Ten spin-½ electrons on Haldane's sphere at 2l = 13 with V₀ and V₁ repulsion, total spin 0

N = 10 spin-½ electrons share the 14 orbitals of one Landau level on a sphere, a finite shell with l = 13/2. That is one flux quantum below the value 2l = (3/2) N − 1 of the singlet ν = 2/3 state. With n_m the number of pairs of angular momentum 2l − m (spin triplets for odd m, singlets otherwise), and Haldane's pseudopotentials V_m as coefficients,
H = n₀ + 0.75 n₁.
Bound the lowest energy E with total spin S = 0.

Bounds are rounded outwards (lower ones down, upper ones up), and the certificate's constant down. Gaps come from the printed numbers, and the shares of the excess are rounded to sum to 100%.

The 14 numbers n_m ≥ 0 sum to 45, of which S(S + 1)/2 + 3N(N − 2)/8 = 30 are triplets. Spread evenly over the pair states they give 10.04, the mean energy of all 1,002,001 states with S = S_z = 0. The best S = 0 vector in 147,970 occupation states (11 s) gives E ≤ 4.78. Gaps to the upper bound are given as shares of the 5.26 gained below that mean.

Minimizing ⟨H⟩ over mean n_m, under conditions that every state obeys, bounds E from below. The rank-k density multipole has the square G_k = 10 + 2 Σ R_k(m) n_m ≥ 0, where the 6j symbol in R_k(m) = 14(−1)^m{13/2 13/2 13−m; 13/2 13/2 k} makes it a polynomial in x = (13 − m)(14 − m)/97.5 − 1: R₁ = x, R₂ = (195 x² + 2 x − 65)/128. The spin density gives G′_k = 30 + 2 (Σ_triplet − 3 Σ_singlet) R_k n_m ≥ 0.
The G_k with k ≤ 2 leave the bound at the trivial 0.
With G₁, …, G₃ alone, the minimum 1.37 has n₀ ≈ 1.37, n₂ ≈ 13.63, n₃ ≈ 11.78, n₇ ≈ 8.69 and n₉ ≈ 9.53, where R₃ ≈ 0.421, −0.450, −0.221, 0.411, −0.043 and G₁ = G₂ = G₃ = 0.
Each row gives the bound, and the multipole that its minimum violates most (relative to its constant term), both from unrounded n_m.
conditions | E ≥ | gap | worst multipole | time
G_k, k ≤ 2 | 0.00 | 91% | G₃ = −27 | <1 ms
G_k, k ≤ 3 | 1.37 | 65% | G′₁ = −28 | 1 ms
G_k, k ≤ 4 | 1.37 | 65% | G′₁ = −28 | 2 ms
G_k, k ≤ 5 | 1.37 | 65% | G′₁ = −28 | 2 ms
G_k, k ≤ 6 | 1.37 | 65% | G′₁ = −28 | 3 ms
G_k, k ≤ 8 | 1.37 | 65% | G′₁ = −28 | 4 ms
G_k, k ≤ 10 | 1.37 | 65% | G′₁ = −28 | 5 ms
G_k, k ≤ 12 | 1.43 | 64% | G′₁ = −28 | 7 ms
all G_k, G′_k | 1.91 | 55% | all ≥ 0 | 10 ms

A rounded certificate for the full linear program subtracts
0.284 G₁ + 0.277 G₂ + 0.134 G₃ + 0.019 G′₁ + 0.001 G′₇ + 0.114 (triplets − 30)
from H, leaving the constant −4.1300 and pair energies ≥ 0.1335. So E ≥ 45·0.1335 − 4.1300 ≥ 1.87. The best trial state's excess of 2.91 over that sits, by unrounded values, in G₃ (28%), G₂ (20%), n₁ (18%), n₄ (11%), n₅ (8%) and G′₁ (5%), with the other 10% in smaller terms. The unrounded certificate, which isn't printed, proves the stronger 1.91.

For cubic O, O†O + OO† has no three-body part, so it constrains the n_m too. Its positivity for O = a†a†a† (T1: 34 blocks up to 5×5, 70 ms) leaves the bound as it is. Adding O = a†a†a (T2: 39 blocks up to 14×14, 0.2 s) gives 3.56 (gap 23%). In all, 3.56 ≤ E ≤ 4.78, with the lower bound from the run with T2, whose own certificate isn't printed.

The mean n_m for m ≤ 9 at each optimum, and the structure factor from all the unrounded n_m (uncertified):
m | x | spread evenly | linear program | + T1, T2 | best trial
0 | 0.87 | 3.86 | 1.91 | 3.51 | 2.84
1 | 0.60 | 8.24 | 0 | 0.07 | 2.57
2 | 0.35 | 3.29 | 9.65 | 5.51 | 5.81
3 | 0.13 | 6.92 | 16.34 | 15.14 | 11.25
4 | −0.08 | 2.71 | 0 | 1.97 | 2.11
5 | −0.26 | 5.60 | 0 | 4.32 | 4.97
6 | −0.43 | 2.14 | 0 | 0.74 | 1.25
7 | −0.57 | 4.29 | 5.61 | 3.72 | 5.11
8 | −0.69 | 1.57 | 2.41 | 1.70 | 1.64
9 | −0.79 | 2.97 | 8.06 | 4.63 | 4.18
G_k/10 for k = 1, …, 12, linear program: 0, 0, 0, 0.75, 3.57, 1.28, 0.30, 0.49, 0.24, 1.10, 0.71, 0.21.
+ T1, T2: 0.00, 0.11, 0.44, 1.79, 2.43, 0.97, 0.53, 0.32, 0.41, 0.64, 0.76, 0.60.
Best trial: 0.02, 0.20, 0.60, 1.22, 1.85, 1.08, 0.68, 0.58, 0.61, 0.68, 0.66, 0.56.

The same conditions, spin by spin:
S | E ≥ | E ≤
0 | 3.56 | 4.78
1 | 3.74 | 4.93
2 | 4.14 | 5.39
3 | 4.75 | 5.93
4 | 5.57 | 6.88
5 | 6.83 | 8.04
The ground state must have S ≤ 3. A Zeeman term −B S_z forces S = 5 when B > 2.47, and can't when 0 ≤ B < 0.48.